Bounds on the magnetization of the t–J–V model on the dimerized zigzag ladder at n = 3/4

Spin-½ electrons move on an infinite one-dimensional lattice with sites A and B in each cell, and the operators c are projected so that no site is doubly occupied. Each cell's bonds, with the far end's cell offset in brackets, are of three types:
  α (strong): A–B, with t = 1, V = 3, J = 1
  β (weak): B–A(1), with t = 0.7, V = 2.1, J = 0.49
  γ (second neighbours): A–A(1), B–B(1), with t = 0.25, V = 0.75, J = 0.06
Each site has four bonds.

  H = Σ_bonds [−t T_ij + V n_i n_j + J(S_i·S_j − (1/4) n_i n_j)],

with T_ij = Σ_σ (c†_iσ c_jσ + h.c.), n_i = n_i↑ + n_i↓ and S_i the spin at i. There are n = 3/4 electrons per site, or 3/2 per cell. Let m be twice the total Sᶻ per site, and e(m) the lowest energy per site at that m. How large can m be in a ground state, with and without a field term −b m?

Bounds are rounded outwards (lower ones down, upper ones up), the lines' intercepts down and trial values Φ up. Percentages come from the printed numbers, and the percentage of saturation is rounded up.

Lower bounds come from Anderson's argument. In a symmetry-averaged state equivalent terms have equal means, so one cell of H − μ Σ n_i − 2bSᶻ has the same mean as any cluster operator h with the same total coefficient for each type of term. That mean is at least the lowest level of h over all particle numbers. All sites are equivalent. The coefficients are optimized on the sites A0 B0 A1 B1 A2, and then on A0 B0 A1 B1 A2 B2 A3 B3 A4, in 10 s a point. Sites are named by position, so B1 is site B of cell 1. Upper bounds are from matrix-product states of bond dimension up to 56. The gap between the two is given relative to the energy 0.7710 that the lowest trial state gains over uncorrelated sites, filled at random. These have energy 1.7430.

At m = 1/12, with sites numbered from 1 as listed, the coefficients on five sites, at μ = 6.19 and b = 0.18, round to
  h = −0.44 T_12 − 0.56 T_34 − 0.29 T_23 − 0.41 T_45 − 0.23 T_13 − 0.17 T_24 − 0.1 T_35 + 0.33 S_1·S_2 + 0.67 S_3·S_4 + 0.39 S_2·S_3 + 0.1 S_4·S_5 + 0.14 S_1·S_3 + 0.21 S_2·S_4 − 0.23 S_3·S_5 + 0.83 n_1 n_2 + 1.92 n_3 n_4 + 1.3375 n_2 n_3 + 0.64 n_4 n_5 + 0.42 n_1 n_3 + 0.73 n_2 n_4 + 0.32 n_3 n_5 − 1.29 n_1 − 2.9 n_2 − 3.93 n_3 − 3.26 n_4 − n_5 − 0.08 Sᶻ_1 − 0.18 Sᶻ_2 − 0.27 Sᶻ_3 − 0.12 Sᶻ_4 − 0.07 Sᶻ_5.
With 0, 1, 2, … electrons the lowest levels are about 0.00, −4.49, −6.67, −7.489, −7.491, −7.03. The proved minimum gives e ≥ [−7.4910 + 6.19 × 1.5 + 0.18 × 1/6]/2 = 0.9120. A separate certificate, not shown, has less rounded coefficients, and its own minimum over all particle numbers gives 0.9124.

At m = 7/12, the coefficients on five sites, at μ = 6.432 and b = 0.843, round to
  h = −0.487 T_12 − 0.513 T_34 − 0.384 T_23 − 0.316 T_45 − 0.181 T_13 − 0.162 T_24 − 0.157 T_35 + 0.459 S_1·S_2 + 0.541 S_3·S_4 + 0.565 S_2·S_3 − 0.075 S_4·S_5 + 0.166 S_1·S_3 + 0.208 S_2·S_4 − 0.254 S_3·S_5 + 0.208 n_1 n_2 + 2.542 n_3 n_4 + 1.7555 n_2 n_3 + 0.222 n_4 n_5 + 0.051 n_1 n_3 + 1.437 n_2 n_4 − 0.018 n_3 n_5 − 0.352 n_1 − 3.523 n_2 − 4.379 n_3 − 4.374 n_4 − 0.236 n_5 − 0.554 Sᶻ_1 − 1.038 Sᶻ_2 − 1.104 Sᶻ_3 − 0.636 Sᶻ_4 − 0.04 Sᶻ_5.
The levels are about 0.00, −5.49, −7.90, −8.205, −8.205, −7.95. The proved minimum gives e ≥ [−8.2049 + 6.432 × 1.5 + 0.843 × 7/6]/2 = 1.2133. A separate certificate with less rounded coefficients gives 1.2136.

The table's other lower bounds, including all those on 9 sites, come from separate certificates that are not shown. Unless stated otherwise, what follows uses the better lower bound in each row. Full polarization is m = 3/4. Each certificate holds at every m, as a line of slope b below e(m).
m | lower bound, 5 sites | lower bound, 9 sites | upper bound | gap | the better bound's line
0 | 0.9056 | 0.9504 | 0.9720 | 2.8% | 0.9504
1/12 | 0.9124 | 0.9565 | 0.9774 | 2.7% | 0.943 + 0.161m
1/4 | 0.9656 | 0.9982 | 1.0116 | 1.7% | 0.8792 + 0.476m
5/12 | 1.0761 | 1.1065 | 1.1199 | 1.7% | 0.8156 + 0.698m
1/2 | 1.1438 | 1.1663 | 1.1780 | 1.5% | 0.7978 + 0.737m
7/12 | 1.2136 | 1.2291 | 1.2386 | 1.2% | 0.7776 + 0.774m
3/4 | 1.3553 | 1.3594 | 1.3639 | 0.58% | –
At full polarization any large enough b will do, so no line is listed.

Without a field, no line may lie above a trial energy at the ground state's m. Here the state with m = 0 reaches 0.9720, so m ≤ (0.9720 − 0.9430)/0.161 ≤ 0.19. That is 26% of saturation at most. By convexity and spin reversal e(0) is the minimum, so full polarization costs at least 1.3594 − 0.9720 = 0.3874 and at most 1.3639 − 0.9504 = 0.4135 per site. To beat the state with m = 1/2, saturation needs b ≥ (1.3594 − 1.1780)/0.25 ≥ 0.725.

In a field, m minimizes e − bm. A line a + sm and a trial value Φ of e − bm then require a + (s − b)m ≤ Φ.
  At b = 0.2 the state with m = 1/12 reaches 0.9608, so m ≤ (0.9608 − 0.8156)/(0.698 − 0.2) ≤ 0.30.
  At b = 0.3 the state with m = 1/4 reaches 0.9366, so m ≥ (0.9366 − 0.9430)/(0.161 − 0.3) ≥ 0.04 and m ≤ (0.9366 − 0.8156)/(0.698 − 0.3) ≤ 0.31.
  At b = 0.5 the state with m = 1/4 reaches 0.8866, so m ≥ (0.8866 − 0.9430)/(0.161 − 0.5) ≥ 0.16 and m ≤ (0.8866 − 0.8156)/(0.698 − 0.5) ≤ 0.36.
  At b = 0.6 the state with m = 1/4 reaches 0.8616, so m ≥ (0.8616 − 0.9430)/(0.161 − 0.6) ≥ 0.18 and m ≤ (0.8616 − 0.7978)/(0.737 − 0.6) ≤ 0.47.

Convexity also brackets the field that holds a given m between chords (lower limits under 0.01 are left out):
  m = 1/12: b ≤ (1.0116 − 0.9565)/(1/6) ≤ 0.34
  m = 1/4: b ≥ (0.9982 − 0.9774)/(1/6) ≥ 0.12 and b ≤ (1.1780 − 0.9982)/0.25 ≤ 0.72
  m = 5/12: b ≥ (1.1065 − 1.0116)/(1/6) ≥ 0.56 and b ≤ (1.3639 − 1.1065)/(1/3) ≤ 0.78
  m = 1/2: b ≥ (1.1663 − 1.0116)/0.25 ≥ 0.61 and b ≤ (1.3639 − 1.1663)/0.25 ≤ 0.80
  m = 7/12: b ≥ (1.2291 − 1.1199)/(1/6) ≥ 0.65 and b ≤ (1.3639 − 1.2291)/(1/6) ≤ 0.81